Adsorbed layer on the triangular lattice, with a hard core, V₇, V₈ and V₉

The infinite triangular lattice consists of the integer points (x, y), with metric R² = x² + xy + y². Each site has an occupation n = 0 or 1, and H = Σ V nᵢnⱼ, counting each pair once, with couplings labelled by symmetry class. No two particles may form a pair of class 1, 2, 3, 4, 5 or 6. The particles model adatoms on the fcc hollow sites of a (111) face, ignoring any lower symmetry of the substrate.

class | R² | example | pairs per site
1 | 1 | (0,0) to (1,0) | 3
2 | 3 | (0,0) to (1,1) | 3
3 | 4 | (0,0) to (2,0) | 3
4 | 7 | (0,0) to (2,1) | 6
5 | 9 | (0,0) to (3,0) | 3
6 | 12 | (0,0) to (2,2) | 3
7 | 13 | (0,0) to (3,1) | 6
8 | 16 | (−3,0) to (1,0) | 3
9 | 19 | (0,0) to (3,2) | 6

Bound the least energy per site E₀ at each coverage θ from 0 to close packing, for (V₇, V₈, V₉) = (20, 11, 15), (5, 4, 1), (12, 7, 3), (12, 9, 4) and (4, 2, 1).

With spatial averages θ = ⟨n⟩ and P = ⟨nᵢnⱼ⟩, the energy per site is E = 6V₇P₇ + 3V₈P₈ + 6V₉P₉. An inequality that holds in every state of a small cluster can be averaged over all the cluster's symmetry images. That makes it a linear constraint on these moments in any configuration, periodic or not. Below, a, b, c, … are the values on a cluster's sites, in order, and brackets give the classes of their pairs. Coexisting domains of two structures attain the chord between their points (θ, E). Kanamori's method proves a chord to be E₀ by writing E minus the chord as a sum of nonnegative terms.

For (20, 11, 15), E = 120P₇ + 33P₈ + 90P₉. A search of periodic cells suggests these structures, with moments (θ, P₇, P₈, P₉):
I: the empty lattice; (0, 0, 0, 0); E = 0
II: particles only where 4x − y ≡ 0 mod 21 (21-site √21×√21 cell); (1/21, 0, 0, 0); E = 0
III: particles only where 3x − y ≡ 0 mod 16 (16-site cell); (1/16, 1/96, 1/48, 0); E = 31/16
IV: particles only where 3x − y ≡ 0 mod 15 (15-site cell); (1/15, 1/45, 0, 0); E = 8/3
V: particles only where 3x − y ≡ 0 mod 13 (13-site √13×√13 cell); (1/13, 1/26, 0, 0); E = 60/13

Chord I–II is exact, as E = 120P₇ + 33P₈ + 90P₉ ≥ 0.
On the 21-site cluster a (2,−2), b (0,−1), c (1,−1), d (2,−1), e (3,−1), f (−1,0), g (0,0), k (1,0), l (2,0), m (3,0), o (−1,1), p (0,1), r (1,1), s (2,1), t (−2,2), u (−1,2), v (0,2), w (1,2), β (2,2), γ (−1,3), ζ (0,3), add these lines, whose means follow the arrows:
  −(a + b + c + d + e + f + g + k + l + m + o + p + r + s + t + u + v + w + β + γ + ζ) → −21θ
  au + aw + bm + bw + bγ + cβ + cζ + dt + dγ + ef + eu + eζ + fs + fζ + mo + mγ + oβ + st → 18P₇
  at + aβ + bζ + eγ + fm + tβ → 6P₈
  aγ + aζ + bβ + et + fβ + mt → 6P₉
Over 55 allowed states the least sum is −1, so L₁ = 1 − 21θ + 18P₇ + 6P₈ + 6P₉ ≥ 0.
On the 23-site cluster a (2,−2), b (3,−2), c (0,−1), d (1,−1), e (2,−1), f (3,−1), g (−1,0), k (0,0), l (1,0), m (2,0), o (3,0), p (−1,1), r (0,1), s (1,1), t (2,1), u (3,1), v (−1,2), w (0,2), β (1,2), γ (2,2), ζ (−1,3), η (0,3), κ (1,3), add:
  κ − (a + b + c + d + e + f + g + k + l + m + o + p + r + s + t + u + v + w + β + γ + ζ + η) → −21θ
  au + av + aβ + bp + bw + bγ + co + cβ + cζ + dγ + dη + eζ + fg + fv + fη + gt + gη + ku + op + oζ + pγ + uv − (eκ + kκ) → 20P₇
  aγ + bv + cη + fζ + go + pu − dκ → 5P₈
  aζ + aη + bη + cu + cγ + gγ − (bκ + gκ) → 4P₉
  bζ + gu − (aκ + cκ) → 0, in a further class 10, with R² = 21
Over 71 allowed states the least sum is −1, so L₂ = 1 − 21θ + 20P₇ + 5P₈ + 4P₉ ≥ 0.
Chord II–III is exact, as E − ((651/5)θ − 31/5) = 2L₁ + (21/5)L₂ + (306/5)P₉ ≥ 0.
On a (1,−1), b (2,−1), c (3,−1), d (0,0), e (1,0), f (2,0), g (3,0), k (−1,1), l (0,1), m (1,1), o (2,1), p (3,1), r (−1,2), s (0,2), t (1,2), u (2,2), v (−1,3), w (0,3), β (1,3) [156 pairs excluded; au, aw, bv, bβ, cr, cw, dp, dβ, gk, gv, ku, pr in class 7; aβ, cv, kp in 8], the integer N = a+b+c+d+e+f+g+k+l+m+o+p+r+s+t+u+v+w+β has ⟨N⟩ = 19θ and ⟨N²⟩ = 19θ + 24P₇ + 6P₈, so (N−1)(N−2) ≥ 0 gives L₃ = 1 − 19θ + 12P₇ + 3P₈ ≥ 0.
Chord III–IV is exact, as E − (175θ − 9) = 2L₁ + 7L₃ + 78P₉ ≥ 0.
Chord IV–V is exact, as E − (190θ − 10) = 10L₃ + 3P₈ + 90P₉ ≥ 0.
On a (1,−1), b (0,0), c (4,0), d (0,1) [ab, ad, bd excluded; ac, cd in 7; bc in 8], N = a+b−c+d has ⟨N⟩ = 2θ and ⟨N²⟩ = 4θ − 4P₇ − 2P₈, so N(N−1) ≥ 0 gives L₄ = θ − 2P₇ − P₈ ≥ 0.
Also 1/13 − θ = (1/13)L₃ + (6/13)L₄ + (3/13)P₈, so V is close-packed.

So at chemical potential μ the ground state has θ = 1/21 for 0 < μ < 651/5, θ = 1/16 for 651/5 < μ < 175 and θ = 1/15 for 175 < μ < 190. A linear program at fixed θ also bounds E₀, starting from the range that the one-site moment leaves each term alone (Fréchet's inequalities). The table gives its bound at the θ of II, III, IV and V as larger clusters are admitted, and the worst gap there, relative to |E| = 60/13 of V.

θ | 1/21 | 1/16 | 1/15 | 1/13 | gap
each term alone (Fréchet) | 0 | 0 | 0 | 0 | 100%
plus L on ≤ 4 sites | 0 | 0 | 0 | 0 | 100%
plus L on ≤ 19 sites | 0 | 15/8 | 8/3 | 60/13 | 1.4%
plus L on ≤ 21 sites | 0 | 31/16 | 8/3 | 60/13 | 0
plus L on ≤ 23 sites | 0 | 31/16 | 8/3 | 60/13 | 0

For (5, 4, 1), E = 30P₇ + 12P₈ + 6P₉. The candidates are:
I: θ = 0, E = 0
II: θ = 1/21, E = 0
VI: particles only where 3x − y ≡ 0 mod 17 (17-site cell); (1/17, 1/102, 0, 1/102); E = 6/17
IV: θ = 1/15, E = 2/3
V: θ = 1/13, E = 15/13

Chord I–II is exact, as E = 30P₇ + 12P₈ + 6P₉ ≥ 0.
Chord II–VI is exact, as E − ((63/2)θ − 3/2) = (3/2)L₂ + (9/2)P₈ ≥ 0.
Chord VI–IV is exact, as E − (40θ − 2) = L₁ + L₃ + 3P₈ ≥ 0.
Chord IV–V is exact, as E − ((95/2)θ − 5/2) = (5/2)L₃ + (9/2)P₈ + 6P₉ ≥ 0.
So θ = 1/21 for 0 < μ < 63/2, θ = 1/17 for 63/2 < μ < 40 and θ = 1/15 for 40 < μ < 95/2. At θ = 1/13 the linear program's bound, with Fréchet's inequalities always kept, drops from 15/13 to 12/13 without L₃. No other single L matters there.

For (12, 7, 3), E = 72P₇ + 21P₈ + 18P₉. The candidates are:
I: θ = 0, E = 0
II: θ = 1/21, E = 0
VI: θ = 1/17, E = 15/17
III: θ = 1/16, E = 19/16
IV: θ = 1/15, E = 8/5
V: θ = 1/13, E = 36/13

Chord I–II is exact, as E = 72P₇ + 21P₈ + 18P₉ ≥ 0.
Chord II–VI is exact, as E − ((315/4)θ − 15/4) = (3/2)L₁ + (9/4)L₂ + (3/4)P₈ ≥ 0.
Chord VI–III is exact, as E − (83θ − 4) = 2L₁ + (3/2)L₂ + (1/2)L₃ ≥ 0.
Chord III–IV is exact, as E − (99θ − 5) = 2L₁ + 3L₃ + 6P₉ ≥ 0.
Chord IV–V is exact, as E − (114θ − 6) = 6L₃ + 3P₈ + 18P₉ ≥ 0.
So θ = 1/21 for 0 < μ < 315/4, θ = 1/17 for 315/4 < μ < 83, θ = 1/16 for 83 < μ < 99 and θ = 1/15 for 99 < μ < 114. At θ = 1/13 the linear program's bound drops from 36/13 to 30/13 without L₃. No other single L matters there.

For (12, 9, 4), E = 72P₇ + 27P₈ + 24P₉. The candidates are:
I: θ = 0, E = 0
II: θ = 1/21, E = 0
IV: θ = 1/15, E = 8/5
V: θ = 1/13, E = 36/13

Chord I–II is exact, as E = 72P₇ + 27P₈ + 24P₉ ≥ 0.
Chord II–IV is exact, as E − (84θ − 4) = 4L₁ + 3P₈ ≥ 0.
Chord IV–V is exact, as E − (114θ − 6) = 6L₃ + 9P₈ + 24P₉ ≥ 0.
So θ = 1/21 for 0 < μ < 84 and θ = 1/15 for 84 < μ < 114. At θ = 1/13 the linear program's bound drops from 36/13 to 32/13 without L₃. No other single L matters there.

For (4, 2, 1), E = 24P₇ + 6P₈ + 6P₉. The candidates are:
I: θ = 0, E = 0
II: θ = 1/21, E = 0
VII: particles only at (0,0), with periods (4,0), (0,4) (16-site 4×4 cell); (1/16, 0, 1/16, 0); E = 3/8
V: θ = 1/13, E = 12/13

Chord I–II is exact, as E = 24P₇ + 6P₈ + 6P₉ ≥ 0.
Chord II–VII is exact, as E − ((126/5)θ − 6/5) = (6/5)L₂ + (6/5)P₉ ≥ 0.
Chord VII–V is exact, as E − (38θ − 2) = 2L₃ + 6P₉ ≥ 0.
So θ = 1/21 for 0 < μ < 126/5 and θ = 1/16 for 126/5 < μ < 38. At θ = 1/13 the linear program's bound drops from 12/13 to 29/39 without L₃. No other single L matters there.

The searches whose results were kept took 0.5 s, with candidate clusters and inequalities already listed.